Effective mass along ∇y from the ground state's density, in an oblique lattice with plane group p1

In the infinite continuum, H = −∇² + (∇²√ρ)/√ρ has ground state √ρ, where

ρ = 1 + 0.5 C₁ − 0.15 C₂ + 0.25 C₃
C₁ = sin x
C₂ = sin y
C₃ = sin(x + y)

The coordinates are the phases of the reciprocal basis vectors, in which ∇² = ∂x² + 0.5∂x∂y + 2∂y². For small k along ∇y the lowest band is φ|k|². Bound φ = m/m*, which is also a mean-field condensate's superfluid fraction at this density.

Bounds are rounded outwards (lower ones down, upper ones up). Percentages come from the printed numbers.

For periodic u, the state √ρ exp(iκ(y + u)) has energy κ²J, where J = ⟨ρ|∇(y + u)|²⟩ is a mean over the cell. The best u is exact to order κ², so φ = min J/2. Subdividing the cell proves 0.19 ≤ ρ ≤ 1.81, so φ ≥ 0.19. By Cauchy–Schwarz, any conserved current also gives a lower bound. A uniform one gives φ ≥ 1/⟨1/ρ⟩ ≥ 0.78. At fixed y, ρ averages to 1 − 0.15 sin y, so the best u(y) gives the harmonic mean of that, φ ≤ 0.989.

Any u has a residual r = ∇·ρ∇(y + u), and correcting it would lower J by exactly ⟨r (−∇·ρ∇)⁻¹ r⟩. Replacing ρ there by its extremes puts the minimum between J − R/0.19 and J − R/1.81, where R = ⟨r (−∇²)⁻¹ r⟩. These twelve waves are needed, with −∇²f = tf:

wave | t | mean square
f₁ = cos x | 1 | 1/2
f₂ = cos y | 2 | 1/2
f₃ = cos(x + y) | 3.5 | 1/2
f₄ = sin x | 1 | 1/2
f₅ = sin y | 2 | 1/2
f₆ = sin(x − y) | 2.5 | 1/2
f₇ = sin(x + y) | 3.5 | 1/2
f₈ = sin 2x | 4 | 1/2
f₉ = sin(2x + y) | 7 | 1/2
f₁₀ = sin 2y | 8 | 1/2
f₁₁ = sin(x + 2y) | 10 | 1/2
f₁₂ = sin(2x + 2y) | 14 | 1/2

∇y·∇C₁ = 0.25 f₁, ∇y·∇C₂ = 2 f₂ and ∇y·∇C₃ = 2.25 f₃. So u = 0 has r = 0.125 f₁ − 0.3 f₂ + 0.5625 f₃ and R = 0.125²×(1/2)/1 + 0.3²×(1/2)/2 + 0.5625²×(1/2)/3.5 ≈ 0.07551, giving 0.801 ≤ φ ≤ 0.980. Next vary u in f₁, f₂ and f₃.

−∇·(C₁∇f₁) = f₈
−∇·(C₂∇f₁) = −(3/8) f₆ + (5/8) f₇
−∇·(C₃∇f₁) = −(1/8) f₅ + (9/8) f₉
−∇·(C₁∇f₂) = (7/8) f₆ + (9/8) f₇
−∇·(C₂∇f₂) = 2 f₁₀
−∇·(C₃∇f₂) = −(1/8) f₄ + (17/8) f₁₁
−∇·(C₁∇f₃) = −(9/8) f₅ + (19/8) f₉
−∇·(C₂∇f₃) = −(5/8) f₄ + (23/8) f₁₁
−∇·(C₃∇f₃) = (7/2) f₁₂

With coefficients c₁, c₂ and c₃, J = 2 − 0.125 c₁ + 0.3 c₂ − 0.5625 c₃ + 0.5 c₁² + c₂² + 1.75 c₃². Near its minimum, u = 0.12 f₁ − 0.15 f₂ + 0.16 f₃ has J ≈ 1.9245 and
r = 0.005 f₁ + 0.0025 f₃ − 0.0196875 f₄ + 0.09375 f₅ + 0.058875 f₆ + 0.095625 f₇ − 0.06 f₈ − 0.22375 f₉ − 0.045 f₁₀ + 0.1486875 f₁₁ − 0.14 f₁₂.
Then R ≈ 0.01036 (its largest parts being 35% from f₉, 21% from f₅ and 13% from f₇), so 0.934 ≤ φ ≤ 0.960. The best u has the symmetry of ∇y·∇ρ, and all such waves up to a cutoff give:

symmetrized waves in u | J/2 ≤ | φ ≥ | φ ≤ | width/(1 − φ) | time
8 with t ≤ 3.5 | 0.960 | 0.941 | 0.958 | 38% | 0.8 ms
20 with t ≤ 9 | 0.9572 | 0.9491 | 0.9563 | 16% | 0.6 ms
48 with t ≤ 20 | 0.95503 | 0.95432 | 0.95496 | 1.4% | 5 ms
110 with t ≤ 49 | 0.954810 | 0.954758 | 0.954805 | 0.10% | 2 ms
244 with t ≤ 108.5 | 0.95479369 | 0.95479284 | 0.95479360 | 0.0017% | 8 ms

So 1.04734677 ≤ m*/m ≤ 1.04734762. Second order in ρ − 1 gives 1 − 0.07551/2, which is provably too high, by about 16% of 1 − φ. Along ∇x, φ lies in [0.8414, 0.8415], so that direction is heavier.

Changing the modulation gives:

ρ | second order | certified φ
1 + 0.25 C₁ − 0.075 C₂ + 0.125 C₃ | 0.9906 | [0.9902, 0.9903]
1 − 0.15 C₂ + 0.25 C₃ | 0.9661 | [0.9650, 0.9651]
1 + 0.5 C₁ + 0.25 C₃ | 0.9735 | [0.9687, 0.9688]
1 + 0.5 C₁ − 0.15 C₂ | 0.9848 | [0.9832, 0.9833]